A strict-correlation bound on the ground state of three electrons hopping on 5 sites of a face-centred cubic lattice

A finite lattice model has three spin-polarized electrons, at most one per site. With coordinates in units of 1/√2, the sites are A (1,0,0), B (0,1,0), C (1,1,1), D (3,1,1), E (2,1,2). The softened Coulomb pair energy 120/√(r² + 2) is rounded to w = 69, 60, 54, 49, 45 at squared distances r² = 1, 2, 3, 4, 5. A uniform field, adding 3 per unit of the first coordinate, gives the rounded site energies v = A 3, B 0, C 3, D 9, E 6. With n_i counting the particles on site i, the Hamiltonian is Ĥ = T + Σ v_i n_i + W, where W is the total repulsion and T hops with amplitude −t = −30 along the bonds AB, AC, BC, CE, DE. E₀ is its lowest eigenvalue.

Bounds are rounded outwards (lower ones down, upper ones up). Gaps come from the printed numbers.

The pair energies are
   B  C  D  E
A 69 69 54 54
B    69 45 49
C       60 69
D          69

Upper bounds. Without hopping, the best configuration (list of occupied sites) is BDE, with repulsion 45 + 49 + 69 = 163 and site energy 15, so E₀ ≤ 178. A trial vector from diagonalizing 10 states gives E₀ ≤ 111.321, with ⟨n⟩ = A 0.32, B 0.65, C 0.53, D 0.88, E 0.62. Gaps are relative to the 66.679 that hopping gains.

Lower bounds. For any potential u, Ĥ = (T + Σ (v_i + u_i) n_i) + (W − Σ u_i n_i). The first part describes free fermions, and is at least the sum of its lowest filled levels, which are rounded down here. The second is classical, and is at least its minimum over the 10 configurations.
1. Take u = 0. The filled levels sum to −63.763 − 23.736 + 21.884 = −65.615. The classical minimum is 163, at BDE. So E₀ ≥ 97.385 (gap 21%).
2. Take u = −v, which leaves bare hopping. The filled levels sum to −66.430 − 30.000 + 16.175 = −80.255. The classical minimum is 163 + 15 = 178, at BDE. So E₀ ≥ 97.745 (gap 20%).
3. Take the mean field of the trial occupations, Σ_{j≠i} w_ij ⟨n_j⟩, rounded and shifted: u = (41, 8, 42, 0, 25). The filled levels sum to −36.352 − 11.481 + 37.914 = −9.919. The classical minimum is 192 − 108 = 84, at ACE. So E₀ ≥ 74.081 (gap 56%).
4. Maximize over u, which is Kohn–Sham theory with the strictly correlated functional, and round: u = (9, 0, 23, 3, 12). The filled levels sum to −52.914 − 16.707 + 30.519 = −39.102. The classical minimum is 183 − 35 = 148, at ACD (tied with ACE, BCD and BDE). So E₀ ≥ 108.898 (gap 3.6%).

Before u is rounded, mixtures of the free ground states and of the classical minima share one density, A 0.33, B 0.67, C 0.51, D 0.86, E 0.64 (uncertified; rounding makes them total 3.01). The determinant of the filled levels is itself a trial state, with energy at most 111.6. The gap of 2.423 has two sources: the trial vector lies 0.225 above step 4's sum of levels and 2.198 above its classical minimum. Eight of the vector's likeliest configurations are
configuration | repulsion W | Σu | W − Σu above its minimum | probability
BDE | 45 + 49 + 69 = 163 | 15 | 0 | 0.276
BCD | 69 + 45 + 60 = 174 | 26 | 0 | 0.258
ADE | 54 + 54 + 69 = 177 | 24 | 5 | 0.156
ACD | 69 + 54 + 60 = 183 | 35 | 0 | 0.099
BCE | 69 + 49 + 69 = 187 | 35 | 4 | 0.079
CDE | 60 + 69 + 69 = 198 | 38 | 12 | 0.070
ACE | 69 + 54 + 69 = 192 | 44 | 0 | 0.022
ABD | 69 + 54 + 45 = 168 | 12 | 8 | 0.021

Changing the hopping, with u optimized anew and each gap relative to that hopping's gain:
t | E₀ ≥, with u = 0 | E₀ ≥, best u | E₀ ≤ | gap
1 | 168.6 | 177.721 | 177.781 | 27%
5 | 161.6 | 170.96 | 171.87 | 15%
15 | 137.2 | 147.15 | 149.38 | 7.8%
30 | 97.3 | 108.898 | 111.321 | 3.6%
50 | 43.9 | 56.76 | 58.63 | 1.6%
100 | −89.8 | −75.88 | −74.55 | 0.53%